Two bosons in a one-dimensional trap with a point barrier

Two identical bosons A of mass 1 move on a continuous line, each in a harmonic trap with ħ = ω = 1, at whose centre sits a fixed point barrier B. Pairs repel by gδ(x − x′), with g(AA) = 5 and g(AB) = 2. E is the lowest level of odd parity.

Bounds are rounded outwards (lower ones down, upper ones up). Gaps come from the printed numbers.

In mass-scaled coordinates this is a plane oscillator, where a pair of reduced mass μ makes a δ line of strength γ = g√μ: 5√(1/2) = 3.5355 for AA and 2√1 = 2.0000 for AB. Each ordering fills a wedge of angle φ, with cos²φ = (1/2) × 1/1² = 1/2 (45.00°) for AAB and φ = 90° for ABA. Free levels are 2, 4, 4, 6, 6, 6, 8, 8, …, and hard cores on all three pairs give 1 + 180°/45.00° in AAB, so 2 ≤ E ≤ 5.

In the free state with (1, 0) quanta along and across AA, √π V = 3.5355 + 2 × 2.0000 × 1/2 ≈ 5.536, so first order estimates 2 + 5.536/√π = 5.123, beyond even the hard-core value.

Weinstein weakens each line by letting it act on only n Hermite modes. With G their free resolvent, each negative eigenvalue of 1/γ + G(ε) is a level lifted above ε. Take ε = 3.39 and the mode x exp(−x²/2), which leaves 1.89 for the motion across. On one line G = Γ(−0.695)/2Γ(−0.195) = 0.355978. Between lines whose directions differ by θ, √π G = Σⱼ C(2j, j) 4⁻ʲ cos²ʲ⁻¹θ (cos²θ − 2j sin²θ)/(2j + 2 − ε):
AA and AB, θ = 45.00°: √(1/2) × [−1/1.39 − (1/4)/0.61 − (9/32)/2.61 − (25/128)/4.61 − (245/2048)/6.61 + …], so the whole series gives G = −0.523556
AB and the other AB, θ = 180° − 90.00°: G = 0 at a right angle.
On AA and the normalized sum of the AB modes (whose coupling to AA gains √2), 1/γ + G = [[0.282843 + 0.355978, −0.740420], [−0.740420, 0.500000 + 0.355978 + 0]], with eigenvalues −0.00094 and 1.50. Of one free level under 3.39, none can stay, so E ≥ 3.39. At 3.44, [[0.697, −0.749], [−0.749, 0.914]] lifts zero of one, too few.

Rayleigh–Ritz with polynomials in each wedge's polar coordinates gives upper bounds. Gaps are relative to the shift from 2, about 1.65.
n | trial functions | lower | upper | gap | time
1 | 4 | 3.39 | 4.23 | 51% | 70 ms
2 | 12 | 3.641 | 3.674 | 2.0% | 80 ms
4 | 40 | 3.65139 | 3.65215 | 0.046% | 0.10 s
8 | 84 | 3.652061 | 3.652148 | 0.0053% | 0.14 s
16 | 180 | 3.652135 | 3.652148 | 0.00079% | 0.27 s
32 | 288 | 3.6521459 | 3.6521478 | 0.00012% | 0.66 s
So 3.6521459 ≤ E ≤ 3.6521478. Eight modes give 2.583 without AA (whose trial ⟨V⟩ is 0.337) and 2.726 without AB (whose trial ⟨V⟩ is 0.485).

The same methods enclose the other low levels of this symmetry.
level | free | bounds (lower at n = 8) | all cores hard
second | 4 | [4.737804, 4.737805] | 1 + 360°/90.00° ≈ 5.000 in ABA
third | 4 | [5.52923, 5.52963] | 3 + 180°/45.00° ≈ 7.000 in AAB
fourth | 6 | [6.699005, 6.699008] | 3 + 360°/90.00° ≈ 7.000 in ABA
fifth | 6 | [7.328358, 7.328368] | 5 + 180°/45.00° ≈ 9.000 in AAB
sixth | 6 | [7.4337, 7.4349] | 1 + 360°/45.00° ≈ 9.000 in AAB

Scaling all couplings:
g(AA), g(AB) | lower at n = 16 | upper
0.5, 0.2 | 2.2888766 | 2.2888770
2.5, 1 | 3.0941173 | 3.0941251
10, 4 | 4.1780878 | 4.1780958
50, 20 | 4.8124055 | 4.8124061